Raising a 2-RDM bound without knowing the answer: 6 electrons in 6 orbitals of the cation [CH2+]CS with its C1–C2 bond stretched to 1.95 Å

The cation C₂H₅S⁺ (SMILES [CH2+]CS, with its heavy atoms numbered from the left), with its C1–C2 bond stretched from 1.41 to 1.95 Å. Bond lengths in Å: C2–S 1.81. We keep 6 electrons in 6 atom-centred combinations of RHF/def2-SVP orbitals, and freeze the other 26. They are 1 = sp(C1→C2), 2 = sp(C2→C1), 3 = sp(C2→S), 4 = sp(S→C2), 5 = p(S), 6 = p(C1).

H = Σ h_pq E_pq + ½ Σ (pq|rs)(E_pq E_rs − δ_qr E_ps), where E_pq = a_p†a_q + b_p†b_q, and a and b annihilate up and down electrons. Our bounds are for this finite model, defined by these rounded integrals, with h_pq = h_qp, (pq|rs) = (qp|rs) = (rs|pq) and all others zero. All energies are in millihartree.
h11 = −2166, h22 = −2434, h33 = −2648, h44 = −2395, h55 = −2165, h66 = −1851, h12 = −211, h13 = −30, h14 = −19, h23 = −111, h24 = 20, h34 = −386, h56 = 8
(11|11) = 726, (11|22) = 388, (11|33) = 298, (11|44) = 198, (11|55) = 176, (11|66) = 571, (22|22) = 699, (22|33) = 594, (22|44) = 309, (22|55) = 251, (22|66) = 298, (33|33) = 767, (33|44) = 414, (33|55) = 313, (33|66) = 242, (44|44) = 574, (44|55) = 455, (44|66) = 173, (55|55) = 476, (55|66) = 157, (66|66) = 608
(12|12) = 10, (13|13) = 2, (16|16) = 59, (23|23) = 57, (24|24) = 3, (25|25) = 1, (26|26) = 1, (34|34) = 17, (35|35) = 3, (36|36) = 1, (45|45) = 39
(11|12) = 7, (11|13) = −9, (11|23) = 22, (11|24) = 11, (11|34) = 3, (11|56) = 2, (22|12) = −3, (22|13) = 4, (22|23) = 25, (22|24) = 15, (33|12) = −19, (33|13) = 8, (33|14) = −1, (33|23) = 10, (33|24) = 2, (33|34) = 27, (33|56) = −2, (44|12) = −6, (44|13) = 5, (44|14) = −4, (44|23) = −1, (44|24) = −14, (44|34) = 30, (44|56) = −2, (55|12) = −3, (55|13) = 4, (55|14) = −3, (55|24) = −10, (55|34) = 7, (55|56) = −1, (66|12) = −4, (66|13) = −8, (66|23) = 14, (66|24) = 8, (66|34) = 3, (66|56) = 2
(12|13) = −1, (12|14) = 1, (12|23) = 5, (12|24) = 1, (13|23) = −6, (13|34) = 1, (14|23) = 1, (15|45) = −1, (16|26) = 1, (16|35) = 1, (16|36) = −2, (16|45) = 2, (16|46) = −1, (23|24) = −1, (24|34) = −3, (25|45) = −1, (26|45) = 1, (35|36) = −1, (35|45) = 2, (36|45) = −1, (45|46) = −1

We want a good lower bound on the energy E of the lowest singlet, and will compare with a trial state only at the end. The variational 2-RDM (two-electron reduced density matrix) lower bound, or bootstrap, is a semidefinite program. Its unknowns are the one- and two-body moments (expectation values), and it minimizes ⟨H⟩ under conditions that the true state meets. The moments that it finds, the minimizer, need not be those of any state. They can be taken real, and averaged over spin rotations and the changes of orbitals' signs that leave H unchanged. We start with the sum rules ⟨N⟩ = 6, ⟨E_pq N⟩ = 6⟨E_pq⟩ and ⟨S²⟩ = 0, and with ⟨O†O⟩ ≥ 0 for every O that removes two electrons (the P condition), adds two (Q) or moves one (G). At each step we try further conditions, going on to larger ones, up to a limit, if none gains much. We shortlist them by their results, and from that list keep the cheapest that gains at least three quarters as much as the best.

For orbital 1, say, α1 = a1†a1, β1 = b1†b1, α1′ = 1 − α1, n1 = E11, m1 = 2 − n1, q1 = n1 − 1, S1 is its spin, and z1 and s1 project on zero and single occupation. Numbers are computed in floating point unless they are called proved. Proved bounds are rounded outwards. Unproved energies and gains can be off by 1 in their last digit, as we round them so that they add up. Working uses the printed numbers, an expectation value given without working uses the unrounded moments, and a 0 may be a small number rounded.

Step 1. P, Q and G give −9908.260. We show a few of the moments, rounded, in units of 10⁻⁴.
moment | meaning | minimizer
q2 | excess electrons in sp(C2→C1) | −2555
q1 | excess electrons in sp(C1→C2) | 2507
q3 | excess electrons in sp(C2→S) | 1059
q3q4 | excess electrons in sp(C2→S) times excess electrons in sp(S→C2) | −4134
q1q2 | excess electrons in sp(C1→C2) times excess electrons in sp(C2→C1) | −4018
q2q3 | excess electrons in sp(C2→C1) times excess electrons in sp(C2→S) | −692
S1·S2 | spin correlation of sp(C1→C2) and sp(C2→C1) | −4429
S3·S4 | spin correlation of sp(C2→S) and sp(S→C2) | −4350
S5·S6 | spin correlation of p(S) and p(C1) | −387
E43 | an electron from sp(C2→S) to sp(S→C2) | 9684
E21E43 | electrons from sp(C1→C2) to sp(C2→C1) and from sp(C2→S) to sp(S→C2) | 9558
E21 | an electron from sp(C1→C2) to sp(C2→C1) | 9122

Erdahl's T1 condition is ⟨O†O + OO†⟩ ≥ 0 for any sum O of products of three annihilators. The three-body terms cancel. The negative eigenvalues of the whole T1 matrix, over spin orbitals, add up to −1904 in those units, with most weight on products of the orbitals 126 (11%), 345 (8%), 156 (6%) and 122 (5%).

To find the numbered tests, we scan thousands of simple inequalities at the minimizer, and pick a few that it breaks, favouring short ones with a large estimated gain.

(1) W = 5 S5·S6 − 3 S1·S6 vanishes unless p(C1) has an unpaired electron. If only orbital 5 has one too, W ≥ −15/4, and if only 1 has, W ≥ −¾. If both have, W is ½ in the quartet and −4 or 3 in the doublets. So W ≥ −4 s6.
⟨4 s6 + 5 S5·S6 − 3 S1·S6⟩ = 4(517) + 5(−387) − 3(84) = −119, which is impossible.

T2 is like T1, but for products of a creator followed by two annihilators.
(2) This tests the amplitude for moving an electron from sp(C1→C2) to sp(C2→C1) with the T2 operators u = b2†a5a6, v = b6†a1a5 and w = b6†a2a5, writing (u,v) for ⟨u†v + vu†⟩.
(u,u) = ⟨β2′α5α6 + β2α5′α6′⟩ = ⟨α6 + β2α5′ − β2α6 − α5′α6⟩ = 307 + 176 − 190 − 297 = −4, which is already impossible
(v,v) = ⟨α1α5β6′ + α1′α5′β6⟩ = ⟨α1 − α1α5′ − α1β6 + α5′β6⟩ = 6253 − 139 − 82 + 39 = 6071
(w,w) = ⟨α2α5β6′ + α2′α5′β6⟩ = ⟨α2 − α2α5′ − α2β6 + α5′β6⟩ = 3723 − 133 − 190 + 39 = 3439
(u,v) = ⟨a6†b6†b2a1⟩ = −363
(u,w) = ⟨a6†b6†b2a2⟩ = −181
(v,w) = ⟨a2†a1 − a2†a1α5′ − a2†a1β6⟩ = 4561 − 77 − 64 = 4420
For O = 5u + v − w, (O,O) = 25(−4) + 6071 + 3439 + 10(−363) − 10(−181) − 2(4420) = −1250, which is impossible.

(3) X = q1 + q2 + m5 takes integer values, so X² ≥ X.
⟨X⟩ = ⟨q1 + q2 + m5⟩ = 2507 + (−2555) + 601 = 553
⟨X²⟩ = ⟨2 + m5 − s1 − s2 + 2 z5 + 2 q1q2 + 2 q1m5 + 2 q2m5⟩ = 20000 + 601 − 5923 − 5935 + 2(26) + 2(−4018) + 2(−147) + 2(16) = 497
⟨½X(X − 1)⟩ = ½(497) − ½(553) = −28, which is impossible.

Three sets in braces give the orbitals for each of O's three factors. Doublet or quartet limits O to that spin. We can ask that a few orbitals have a positive reduced density matrix, with only the electron numbers and spins that the other orbitals can complete. Its higher moments are new unknowns, shared with any other condition on those orbitals.
A condition's cost is its number of Lagrange multipliers: one for an equation or inequality, and r(r + 1)/2 for each spin block with r rows, which makes 2034 for P, Q and G. Its least eigenvalue is that of its matrix at the current minimizer, in the moments' units, with a row for each distinct product of operators. Its gain is the rise in the bound when we add it and solve again. A density matrix has a row for each allowed state. Higher moments are chosen to make the least eigenvalue as large as possible, even where kept conditions share them.
To search for good orbitals for a type of condition, we estimate the gains of many choices, solve with up to three of the most promising, and list the best. Other candidates may just take the orbitals of a numbered test. In all we solve with 14 conditions, and list 9.
condition | cost | least eigenvalue | gain
(3) alone | 1 | – | 0.034
(2) alone | 1 | – | 0.903
(1) alone | 1 | – | 0.098
(2) with any coefficients | 6 | −48 | 0.941
density matrix of {1,2} | 15 | 1.8 | 0.000
density matrix of {1,5,6} | 105 | −4.3 | 0.912
density matrix of {1,2,5} | 105 | −3.4 | 0.331
doublet T1 on {1,2}{1,6}{2,3,6} | 120 | −51 | 1.131
T1 on {1,2}{2,3}{4,6} | 126 | −38 | 1.508
We keep doublet T1 on {1,2}{1,6}{2,3,6}, and the bound rises to −9907.129.

Step 2. From here on we mostly pick moments that have changed a lot, or that a test below depends on.
moment | meaning | last minimizer | minimizer
m5 | holes in p(S) | 601 | 462
q4 | excess electrons in sp(S→C2) | −1024 | −1053
q2q3 | excess electrons in sp(C2→C1) times excess electrons in sp(C2→S) | −692 | −707
S5·S6 | spin correlation of p(S) and p(C1) | −387 | −307
E21 | an electron from sp(C1→C2) to sp(C2→C1) | 9122 | 9140

The negative eigenvalues of T1 add up to −1514, led by 126 (8%), 345 (7%), 234 (6%) and 134 (6%).

(4) This tests the amplitude for moving an electron from sp(C2→C1) to sp(C2→S) with the T2 operators u = b6†a3a4 and v = b6†a2a4.
(u,u) = ⟨α3α4β6′ + α3′α4′β6⟩ = ⟨β6 + α3α4 − α3β6 − α4β6⟩ = 251 + 25 − 106 − 168 = 2
(v,v) = ⟨α2α4β6′ + α2′α4′β6⟩ = ⟨β6 + α2α4 − α2β6 − α4β6⟩ = 251 + 1673 − 146 − 168 = 1610
(u,v) = ⟨a3†a2α4 − a3†a2β6⟩ = 156 − 10 = 146
For O = 11u − v, (O,O) = 121(2) + 1610 − 22(146) = −1360, which is impossible.

(5) This tests the spins and occupations of sp(C2→C1), sp(C2→S) and sp(S→C2) with the T1 operators u = b2a3a4, v = a2b2a3 and w = a2b3a4.
(u,u) = ⟨β2α3α4 + β2′α3′α4′⟩ = ⟨1 − β2 − α3 − α4 + β2α3 + β2α4 + α3α4⟩ = −2, which is already impossible
(v,v) = ⟨α2β2α3 + α2′β2′α3′⟩ = ⟨1 − α2 − β2 − α3 + α2β2 + α2α3 + β2α3⟩ = 1708
(w,w) = ⟨α2β3α4 + α2′β3′α4′⟩ = ⟨1 − α2 − β3 − α4 + α2β3 + α2α4 + β3α4⟩ = 2736
(u,v) = ⟨−a4†a2 + a4†a2β2 + a4†a2α3⟩ = −44
(u,w) = ⟨−a2†b3†b2a3⟩ = 164
(v,w) = ⟨a4†b3†b2a3⟩ = 81
For O = 20u + v − w, (O,O) = 400(−2) + 1708 + 2736 + 40(−44) − 40(164) − 2(81) = −4838, which is impossible.

We solve with 14 conditions, and list 9.
condition | cost | least eigenvalue | gain
(5) alone | 1 | – | 0.247
(4) alone | 1 | – | 0.123
(4) with any coefficients | 3 | −11 | 0.123
(5) with any coefficients | 6 | −13 | 0.294
density matrix of {1,2} | 15 | 0.89 | 0.000
doublet T1 on {1,4}{2,3,4}{2,3,4} | 120 | −41 | 1.008
T1 on {1,2}{2,3}{4,6} | 126 | −36 | 1.004
density matrices of {1,3,4} and {2,3,4} | 210 | −3.1 | 1.179
T1 on {4}{1,2,3,5}{1,2,3,4,5} | 231 | −41 | 1.408
We keep the density matrices of {1,3,4} and {2,3,4}, and the bound rises to −9905.950.

Step 3.
moment | meaning | last minimizer | minimizer
q2n6 | excess electrons in sp(C2→C1) times electrons in p(C1) | 5 | −8
S1·S4 | spin correlation of sp(C1→C2) and sp(S→C2) | 229 | 117
S2·S3 | spin correlation of sp(C2→C1) and sp(C2→S) | 246 | 127
E32 | an electron from sp(C2→C1) to sp(C2→S) | 369 | 398
E21n6 | an electron from sp(C1→C2) to sp(C2→C1), times electrons in p(C1) | 265 | 226

The negative eigenvalues of T1 add up to −1076, led by 126 (11%), 345 (9%), 156 (6%) and 234 (6%). Those of T2 add up to −4664, led by 2†16 (4%), 1†12 (2%), 6†34 (2%) and 1†25 (2%).

(6) This tests the amplitude for moving an electron from sp(C2→C1) to sp(C2→S) with the T1 operators u = a1a2a6 and v = a1a3a6.
(u,u) = ⟨α1α2α6 + α1′α2′α6′⟩ = ⟨1 − α1 − α2 − α6 + α1α2 + α1α6 + α2α6⟩ = 10000 − 6252 − 3714 − 234 + 11 + 92 + 97 = 0
(v,v) = ⟨α1α3α6 + α1′α3′α6′⟩ = ⟨1 − α1 − α3 − α6 + α1α3 + α1α6 + α3α6⟩ = 10000 − 6252 − 5536 − 234 + 3503 + 92 + 130 = 1703
(u,v) = ⟨−a3†a2 + a3†a2α1 + a3†a2α6⟩ = −199 + 26 + 9 = −164
For O = 11u + v, (O,O) = 121(0) + 1703 + 22(−164) = −1905, which is impossible.

(7) This tests the amplitude for moving an electron from sp(C1→C2) to sp(C2→C1) with the T2 operators u = b2†a5a6, v = b1†a5a6, w = b6†a2a5 and x = b6†a1a5.
(u,u) = ⟨β2′α5α6 + β2α5′α6′⟩ = ⟨α6 + β2α5′ − β2α6 − α5′α6⟩ = 13
(v,v) = ⟨β1′α5α6 + β1α5′α6′⟩ = ⟨α6 + β1α5′ − β1α6 − α5′α6⟩ = 19
(w,w) = ⟨α2α5β6′ + α2′α5′β6⟩ = ⟨α2 − α2α5′ − α2β6 + α5′β6⟩ = 3500
(x,x) = ⟨α1α5β6′ + α1′α5′β6⟩ = ⟨α1 − α1α5′ − α1β6 + α5′β6⟩ = 6101
(u,v) = ⟨b2†b1α5′ − b2†b1α6⟩ = 17
(u,w) = ⟨a6†b6†b2a2⟩ = −133
(u,x) = ⟨a6†b6†b2a1⟩ = −263
(v,w) = ⟨a6†b6†b1a2⟩ = −263
(v,x) = ⟨a6†b6†b1a1⟩ = −284
(w,x) = ⟨a2†a1 − a2†a1α5′ − a2†a1β6⟩ = 4447
For O = 11u − 10v − 4w + 3x, (O,O) = 121(13) + 100(19) + 16(3500) + 9(6101) − 220(17) − 88(−133) + 66(−263) + 80(−263) − 60(−284) − 24(4447) = −5740, which is impossible.

T2′ extends T2 by letting each of its two squares add its own single annihilators, on any of the same orbitals, to O. Braces limit O to some orbitals.
We solve with 23 conditions, and list 12.
condition | cost | least eigenvalue | gain
(6) alone | 1 | – | 0.250
(6) with any coefficients | 3 | −16 | 0.251
(7) with any coefficients | 10 | −23 | 0.219
density matrix of {1,2,6} | 105 | −3.3 | 0.369
T1 on {5}{4,6}{1,2,3,4} | 148 | −22 | 0.585
T2 on {1,2,6}†{5}{1,2,6} | 216 | −23 | 0.272
density matrices of {1,2,6}, {1,5,6} and {2,5,6} | 315 | −3.3 | 0.657
density matrices of {1,2,5}, {1,2,6}, {1,5,6} and {2,5,6} | 420 | −3.3 | 0.712
doublet T1 on {1,2}{1,4,6}{2,3,4,6} | 435 | −31 | 0.718
T2′ on {1,2,6} | 606 | −27 | 0.227
T1 on {1,2,3,4,6} | 875 | −36 | 1.157
T2 on {1,2,4,6}†{5,6}{1,2,5} | 1200 | −35 | 0.467
We keep T1 on {1,2,3,4,6}, and the bound rises to −9904.793.

Step 4.
moment | meaning | last minimizer | minimizer
m5 | holes in p(S) | 434 | 365
S3·S5 | spin correlation of sp(C2→S) and p(S) | −51 | −25
S3·S6 | spin correlation of sp(C2→S) and p(C1) | 50 | 24
S4·S5 | spin correlation of sp(S→C2) and p(S) | 31 | 35
E43 | an electron from sp(C2→S) to sp(S→C2) | 9693 | 9705

The negative eigenvalues of T1 add up to −676, led by 345 (8%), 126 (7%), 235 (7%) and 116 (6%).

(8) W = 5 S5·S6 − 3 S4·S5 vanishes unless p(S) has an unpaired electron. If only orbital 6 has one too, W ≥ −15/4, and if only 4 has, W ≥ −¾. If both have, W is ½ in the quartet and −4 or 3 in the doublets. So W ≥ −4 s5.
⟨4 s5 + 5 S5·S6 − 3 S4·S5⟩ = 4(339) + 5(−262) − 3(35) = −59, which is impossible.

(9) X = β5′ + α6 − α5′ takes integer values, so X(X − 1) ≥ 0.
⟨½X(X − 1)⟩ = ⟨α5′ − α5′β5′ − α5′α6 + β5′α6⟩ = 183 − 13 − 182 + 7 = −5, which is impossible.

Three-positivity is ⟨O†O⟩ ≥ 0 for every O with terms of degree one and three, with the three-body moments as new unknowns.
We solve with 16 conditions, and list 9.
condition | cost | least eigenvalue | gain
(9) alone | 1 | – | 0.027
(9) for every choice of orbitals | 30 | – | 0.027
density matrix of {4,5,6} | 105 | −0.81 | 0.140
T1 on {1,4}{5,6}{1,2,3} | 308 | −26 | 0.393
density matrices of {1,2,6}, {3,5,6} and {4,5,6} | 315 | −2.9 | 0.322
doublet T1 on {1,2}{1,4,6}{2,3,4,6} | 435 | 0.07 | 0.000
density matrix of {1,2,3,6} | 860 | −1.6 | 1.220
three-positivity on {1,2,6} | 1094 | −19 | 0.182
doublet T1 on {5,6}{1,2,3,4,5}{1,2,3,4,6} | 1275 | −37 | 0.601
The last addition has cut the gain of doublet T1 on {1,2}{1,4,6}{2,3,4,6} from 0.718 to 0.000. We keep the density matrix of {1,2,3,6}, and the bound rises to −9903.573.

Step 5.
moment | meaning | last minimizer | minimizer
m5 | holes in p(S) | 365 | 226
n6 | electrons in p(C1) | 418 | 273
S5·S6 | spin correlation of p(S) and p(C1) | −262 | −155
E21 | an electron from sp(C1→C2) to sp(C2→C1) | 9157 | 9197
E43 | an electron from sp(C2→S) to sp(S→C2) | 9705 | 9721

The negative eigenvalues of T1 add up to −228, led by 345 (10%), 126 (6%), 245 (5%) and 156 (5%). Those of T2 add up to −1106, led by 5†34 (3%), 3†45 (3%), 4†34 (3%) and 3†56 (3%).

We solve with 8 conditions, and list 6.
condition | cost | least eigenvalue | gain
density matrix of {2,3,4,5} | 860 | −0.27 | 0.349
doublet T1 on {5,6}{1,2,3,4,5}{1,2,3,4,6} | 1275 | −13 | 0.153
T1 on {2,3,4,6}{3,4,5,6}{1,3,4,5,6} | 1980 | −12 | 0.204
doublet T1 | 2485 | −13 | 0.286
all of T1 | 2695 | −13 | 0.291
quartet T2 | 4095 | −13 | 0.289
We keep the density matrix of {2,3,4,5}, and the bound rises to −9903.224.

We stop here, as the conditions' gains have become small next to their total so far.

How much is still missing? The bound has risen by 5.036, while the sum of T2's negative eigenvalues, in units of 10⁻⁴, has gone from −8919 to −499. But that sum can't see what T2 itself misses, so a small one doesn't mean a small gap. To know, we need an upper bound.
A configuration lists the number of electrons in each orbital. The upper bound comes from a trial state, here the lowest singlet eigenvector, at −9902.984. Its main configurations, with their weights rounded down, are 111120 33.5%, 201120 18.9%, 112020 14.2%, 202020 10.2%, 110220 9.3%, 021120 4.3%. So the gap was 5.276 and is now 0.240, with 95% of it closed.

These five additions cost 2925. Leaving out each addition in turn would lose 0.000, 0.028, 0.088, 1.043 and 0.349. So doublet T1 on {1,2}{1,6}{2,3,6} could now be dropped. For comparison, P, Q and G would leave 1.032 with all of T1 at a cost of 2695, or 0.106 with all of T2′ at a cost of 30201.

For the conditions that we kept, the Lagrange multipliers write H as a constant plus terms with nonnegative expectation values (a sum-of-squares certificate, too long to print). Rounding them and the trial state, checking in exact arithmetic and rounding the result outwards proves −9903.225 ≤ E ≤ −9902.983.
Evaluating the certificate in the trial state shows where the remaining gap is, rounded so as to add up: 0.040 in P, 0.017 in Q, 0.061 in G, 0.013 in the density matrices of {1,3,4} and {2,3,4}, 0.051 in T1 on {1,2,3,4,6}, 0.023 in the density matrix of {1,2,3,6} and 0.035 in the density matrix of {2,3,4,5}. The other condition has under 0.001.